A moment bootstrap for the Kondo lattice model on the triangular lattice at n = 7/5

Spin-½ electrons move on an infinite two-dimensional lattice. Each site i also has a localized spin ½, labelled i′. The bond vectors, in the lattice basis, are (1,0), (0,1), (1,1). Each site has six bonds.

  H = −Σ_bonds t T_ij + Σ_sites J_K S_i·S_i′,

with T_ij = Σ_σ (c†_iσ c_jσ + h.c.), n_i = n_i↑ + n_i↓ and S_i the spin at i. Here t = 1 and J_K = −2. There are n = 7/5 electrons per site, and e is the ground-state energy per site. Which families of operators raise the lower bound on e most?

Bounds on e are rounded outwards (lower ones down, upper ones up). Gaps and percentages come from the rounded bounds.

For any operators O_a, the matrix ⟨O_a† O_b⟩ is positive semidefinite. The expectation values (moments) of a ground state averaged over the symmetries of H obey this. So the least energy of all symmetric moments that do, and that have the given density, is a lower bound, which a sum of squares certifies. Sites are named by position, so 10 is the site at (1,0). The equation of motion
  [c↑(11), H] = −[c↑(00) + c↑(01) + c↑(10) + c↑(12) + c↑(21) + c↑(22)] − (S(11′)·σ c(11))↑
suggests which O to try, with σ the Pauli matrices.

Positive density matrices on single bonds, kept throughout, give e ≥ −3.8107. At that optimum the amplitudes g = ⟨c†_i↑ c_j↑⟩ around the unprimed orbital of a site have Σg² = 6 × 0.2992² ≈ 0.537, above Pauli's limit ⟨n↑⟩(1 − ⟨n↑⟩) = 0.700 × 0.300 ≈ 0.210. Operators are taken from windows: those of radius 0 to 2, counted in bonds, around the sites 00 01 02 11 12 hold 5, 16 and 33 sites. Taking as O every c_i and c†_i in the largest window gives −1.7613. That optimum has Σg² = 6 × 0.122² ≈ 0.089. The orbital is empty, spin up, spin down or doubly occupied with probabilities 0, 0.300, 0.300 and 0.400, for which Cauchy–Schwarz allows 0.300(√0 + √0.400)² ≈ 0.120. Adding b_iσ = (2n_i,−σ − 1)c_iσ and S_i′ c_i gives −1.6337. With windows of radius 0, 1 and 2 this bound is −1.9854, −1.6934 and −1.6337.

Upper bounds come from trial states. Uncorrelated sites, filled at random so as to minimize just the on-site terms, have energy −0.3. A Fermi sea among frozen local spins (hardly any net spin) gives e ≤ −1.4906. Separate strips holding 11/15 of the bonds, in matrix-product states of bond dimension 50, give e ≤ −1.3277. A gap is the distance from a lower bound to −1.4906, relative to the energy −0.3 + 1.4906 = 1.1906 gained over the uncorrelated sites.

Each round now tries every remaining family and keeps the best. One-site operators fill the window of radius 1, and the others that of radius 0, which has 7 bonds. Here a pair i, j is a bond; a triple i, j, k is any three connected sites; l is two bonds from i; ñ_i = n_i − 1. Adjoints and all spin components are included, and an index may be primed. A ground state also has ⟨[H, O]⟩ = 0, which is tried for number-conserving O of low degree whose equation needs no new moments. Each entry is the rise of the rounded lower bound, in percent of the distance 0.1431 from −1.6337 to the upper bound, and 0 stands for anything under 0.05.
family | new moments at first | round 1 | round 2
{n_i, n_i², S_i S_i′, S_i, c†_i c_j} | 147 | 0 | 0
{c_i c_i, c_i c_j} | 28 | 0 | 0
ñ_i c_j | 104 | 0 | 0
S_i c_j | 323 | 7.1 | kept
c†_i c_j c_j | 105 | 0 | 0
ñ_i ñ_j | 8 | 0 | 0
S_i b_j | 327 | 0.5 | 0.1
ñ_i b_j | 104 | 0 | 0
ñ_i ñ_j c_k | 515 | 0 | 0
c_i c_j c_k | 94 | 0 | 0
S_i c_l | 377 | 0 | 0.3
⟨[H, O]⟩ = 0 | 0 | no equations | 0

In the ladder each row adds to those above it. The last columns are some uncertified means at one optimum. Sums and limits use their unrounded values.
added | moments | largest matrix | seconds for this solve alone | lower bound | gap | S_i·S_i′ | T_ij | Σg² | its Cauchy–Schwarz limit
bonds only | 36 | 10 | <0.1 | −3.8107 | 195% | 0.110 | 1.197 | 0.537 | 0.200
c_i | 50 | 33 | <0.1 | −1.7613 | 23% | 0.150 | 0.487 | 0.089 | 0.120
{b_i, S_i′ c_i} | 134 | 99 | 0.5 | −1.6337 | 12% | 0.120 | 0.464 | 0.081 | 0.204
S_i c_j | 457 | 127 | 2 | −1.6236 | 11% | 0.113 | 0.466 | 0.081 | 0.205
S_i c_l | 822 | 139 | 2 | −1.6232 | 11% | 0.112 | 0.466 | 0.081 | 0.205

From the bound −1.6232 after round 2, leaving out c_i costs 0.3592; {b_i, S_i′ c_i} costs 0.1278; S_i c_j costs 0.0105; S_i c_l costs 0.0004.

The gap 0.1326 of the best bound splits among the terms of H by the difference of their uncertified means:
term | coefficient per site | mean in the bound | in the best trial state | part of the gap
S_i·S_i′ | −2 | 0.1123 | 0.0672 | 0.0902
T_ij | −3 | 0.4662 | 0.4521 | 0.0423
These approximate parts add up to 0.1325.

Result: −1.6232 ≤ e ≤ −1.4906, a gap of 11%.